Quantum free energy of two trapped particles with a double-well bond at T = 1/2

With ħ and Boltzmann's constant 1, H = (p_x² + p_y²)/2 + V on the whole plane, and V = (1/2)x² + (1/2)y² − (3/2)(x − y)² + (1/4)(x − y)⁴. Bound F = −T ln Z, where Z = tr e^(−H/T).

Bounds are rounded outwards (lower ones down, upper ones up), and the gaps between them come from the printed numbers, unless stated otherwise.

Expanded, V = (1/4)x⁴ − x³y + (3/2)x²y² − xy³ + (1/4)y⁴ − x² + 3xy − y².

Take a Gaussian state centred at 0 with covariances [3/5, 1/15; 1/15, 3/5] in position and [2/3, 0; 0, 2/3] in momentum. By Wick, ⟨x⁴⟩ = 27/25, ⟨x³y⟩ = 3/25, ⟨x²y²⟩ = 83/225, ⟨xy³⟩ = 3/25, ⟨y⁴⟩ = 27/25, ⟨x²⟩ = 3/5, ⟨xy⟩ = 1/15 and ⟨y²⟩ = 3/5, so ⟨H⟩ = 2/3 + 27/100 − 3/25 + 83/150 − 3/25 + 27/100 − 3/5 + 1/5 − 3/5 = 13/25. The covariances' product has eigenvalues (n + ½)² = 16/45, 4/9, and those Bose occupations give the entropy S = Σ[(n + 1)ln(n + 1) − n ln n] ≈ 0.804596. Any state has ⟨H⟩ − TS ≥ F (Gibbs–Bogoliubov), so F ≤ 0.1178.

Oscillator states |n,m⟩ of frequencies 7/6 and 7/6 have ⟨H⟩ = (27/98)n² + (54/49)nm + (27/98)m² + (325/588)n + (325/588)m + 163/588, whose lowest values are 0.277, 1.105, 1.105, 2.485, 2.485, 3.036. By Peierls's inequality their Boltzmann factors sum to at most Z, so all those with n, m ≤ 17 together give F ≤ 0.1053.

From below, V = (3/8)x² + (1/4)xy + (3/8)y² − 121/64 + P with P = (1/4)(x² − 2xy + y² − 11/4)² ≥ 0. Dropping P lowers every level, and leaves a harmonic well with floor −121/64, Hessian [3/4, 1/4; 1/4, 3/4] and ω² = 1/2, 1. The floor plus Σ T ln(2 sinh(ω/2T)), about −1.89063 + 0.21428 + 0.42729, gives F ≥ −1.2491.

Golden–Thompson, tr e^(A+B) ≤ tr e^A e^B, puts F above its classical value: Z ≤ (T/2π) ∫e^(−V/T). The first factor is 0.07958, and interval arithmetic puts the integral at most 49.38, so F ≥ −0.6843.

Jensen's inequality for paths about their centroid (Feynman–Hibbs) smears V with variance 1/(12T) = 1/6 into (1/4)x⁴ − x³y + (3/2)x²y² − xy³ + (1/4)y⁴ − (1/2)x² + 2xy − (1/2)y² − 1/4. The same formula then bounds Z from below, with an integral of at least 14.625, so F ≤ −0.0758.

Another split, picked for its gap in a larger basis, is V = (3/2)x² − 2xy + (3/2)y² − 25/4 + P with P = (1/4)(x² − 2xy + y² − 5)². Now keep P, and let Π project on the harmonic well's states of few quanta. The levels of ΠHΠ bound F from above. Replacing P by the smaller PΠ(ΠPΠ)⁻¹ΠP (Bazley–Fox) bounds it from below, and changes only finitely many harmonic levels, so the rest sum exactly. Gaps are relative to the estimated mean energy above V's minimum, Δ ≈ 1.91.
quanta | states | F ≥ | F ≤ | gap/Δ | time
1 | 3 | −2.759 | 0.469 | 169% | <0.01 s
2 | 6 | −1.781 | 0.009 | 94% | <0.01 s
4 | 15 | −0.364 | −0.155 | 11% | <0.01 s
6 | 28 | −0.184 | −0.170 | 0.73% | <0.01 s
8 | 45 | −0.1783 | −0.1767 | 0.084% | <0.01 s
12 | 91 | −0.177831 | −0.177764 | 0.0035% | 0.02 s
16 | 153 | −0.1778191 | −0.1778168 | 0.00012% | 0.05 s
22 | 276 | −0.1778187 | −0.1778186 | 5.2×10⁻⁶% | 0.2 s
With 28 states the first levels lie in [0.0393, 0.0404], [0.59, 0.62], [1.03, 1.06], [1.59, 1.62], [2.03, 2.06], [2.36, 2.49]. With the first split, 45 states would leave an unrounded gap of 6.7% of Δ. That split's harmonic bound beats the first row's lower bound.

These are the bounds on F over a range of temperatures, with each simple method's parameters chosen anew.
T | harmonic: F ≥ | classical: F ≥ | 276 states | Gaussian: F ≤ | Peierls: F ≤ | Hibbs: F ≤
1 | −2.141 | −1.230 | [−0.935, −0.934] | −0.546 | −0.540 | −0.906
1/2 | −1.250 | −0.685 | [−0.178, −0.177] | 0.118 | 0.106 | −0.075
1/4 | −1.014 | −0.765 | [0.009, 0.010] | 0.244 | 0.241 | 0.249
1/8 | −0.970 | −0.988 | [0.038, 0.039] | 0.250 | 0.250 | 0.593